Do 5dσ and 6hσ cross in FBe¹²⁺?

An electron in ℝ³ has H = −½Δ − 9/r_A − 4/r_B in atomic units, with A and B fixed R apart. In ξ = (r_A+r_B)/R and η = (r_B−r_A)/R, the level 5dσ has axial angular momentum m = 0, 2 nodes in ξ and 2 nodes in η, and 6hσ has m = 0, no node in ξ and 5 nodes in η (the names are those of the united atom). Are their energies E(R) ever equal?

Bounds are rounded outwards (lower ones down, upper ones up). The column "apart by at least" and the percentage come from the printed bounds.

5dσ starts from charge 13's 5d as −169/50 − 0.9271R². 3sσ, 4pσ and 5dσ never cross, so at large R they end at −9/2 (n = 3 on A), −81/32 (n = 4 on A) and −81/50 (n = 5 on A), 5dσ with parabolic numbers n₁ = 2, n₂ = 2. There it is about −81/50 − 4/R.
6hσ starts from charge 13's 6h as −169/72 − 0.04377R². The levels 1sσ, 2pσ, … differ only in η nodes and never cross. At large R the first 5 go to A's n = 1 to 4 and B's n = 1, so 6hσ ends at −2 on B, with n = 2 and parabolic numbers n₁ = 0, n₂ = 1. There it is about −2 − 9/R − 27/(4R²).
These series put 5dσ lower at small R and 6hσ lower at large R.

With E = −2p²/R², 2r_Ar_B(H−E) is the sum of X = −∂(ξ²−1)∂ + p²(ξ²−1) − 13Rξ on ξ > 1 and Y = −∂(1−η²)∂ + p²(1−η²) − 5Rη on |η| < 1. 5dσ pairs X's third eigenvalue α with Y's third β, and 6hσ the lowest with the sixth. As α + β grows with p and vanishes at the level, a level is above a trial energy exactly when its α + β > 0 there. On Laguerre and Legendre series, X and Y are diagonal plus a sum of squares. Dropping the squares beyond a cut gives exact floors under α and β, and zeroing the coefficients beyond it gives ceilings.
At R = 2 and p = 2.5, 5dσ has α ≤ −12.8 and β ≤ 11.3, so α + β ≤ −1.5; 6hσ has α ≥ −30 and β ≥ 33, so α + β ≥ 3. So 5dσ < −2(2.5/2)² < 6hσ.
At R = 3.5 and p = 4.3, 5dσ has α ≥ −16 and β ≥ 20, so α + β ≥ 4; 6hσ has α ≤ −42.9 and β ≤ 40.7, so α + β ≤ −2.2. So 6hσ < −2(4.3/3.5)² < 5dσ.
Hence they cross between 2 and 3.5. At 3.5, cuts at N Laguerre and L Legendre terms give:
N | L | 6hσ | 5dσ | apart by at least | time
4 | 7 | [−4.77, −3.06] | [−2.75, −2.66] | 0.31 | 6 ms
4 | 9 | [−3.50, −3.35] | [−2.71, −2.67] | 0.64 | 6 ms
5 | 11 | [−3.371, −3.368] | [−2.687, −2.686] | 0.681 | 6 ms

Bisecting [2, 3.5], with cuts that enclose each level to 1/30 of their difference before rounding:
R | 5dσ | 6hσ | lower | N, L (each the larger of the two levels')
3 | [−2.87, −2.85] | [−3.09, −3.07] | 6hσ | 5, 10
2.5 | [−3.08, −3.06] | [−2.78, −2.76] | 5dσ | 5, 10
2.8 | [−2.9369, −2.9366] | [−2.9467, −2.9464] | 6hσ | 5, 11
2.6 | [−3.03, −3.02] | [−2.83, −2.82] | 5dσ | 5, 10
2.7 | [−2.980, −2.978] | [−2.887, −2.883] | 5dσ | 5, 10
2.75 | [−2.958, −2.957] | [−2.916, −2.914] | 5dσ | 5, 11
2.78 | [−2.946, −2.944] | [−2.934, −2.933] | 5dσ | 5, 11
2.79 | [−2.94078, −2.94076] | [−2.94012, −2.94010] | 5dσ | 6, 12
2.795 | [−2.9388, −2.9386] | [−2.9434, −2.9432] | 6hσ | 5, 12
A crossing lies in [2.79, 2.795], a range of 0.18%. The product RE falls as R grows, by the virial theorem, so the energy there is between 2.795×(−2.9388)/2.79 ≥ −2.9441 and 2.79×(−2.9407)/2.795 ≤ −2.9354, using long cuts for 5dσ's floor at 2.795 and its ceiling at 2.79.

There, uncertified, 5dσ has kinetic energy 1.79, ⟨ξ⟩ = 1.78 and ⟨η⟩ = −0.35 in its eigenfunctions of X and Y, and 6hσ has 4.72, 1.44 and −0.11, so the slopes differ by 2.93/2.79 ≈ 1.1. Both have m = 0, yet the non-crossing rule fails, because α is a further conserved quantity: about −15.6 for 5dσ and −36.6 for 6hσ.

Since RE falls, on a stretch [x, y] the difference 5dσ − 6hσ is at least (y × 5dσ's floor at y − x × 6hσ's ceiling at x)/y:
on [5.7, 8], (5.7×3.5 − 8×2.2)/8 ≥ 0.293;
on [4, 5.7], (4×3.5 − 5.7×2.3)/5.7 ≥ 0.156;
on [3.5, 4], (3.5×3.36 − 4×2.56)/4 ≥ 0.380.
That excludes a crossing from 3.5 to 8.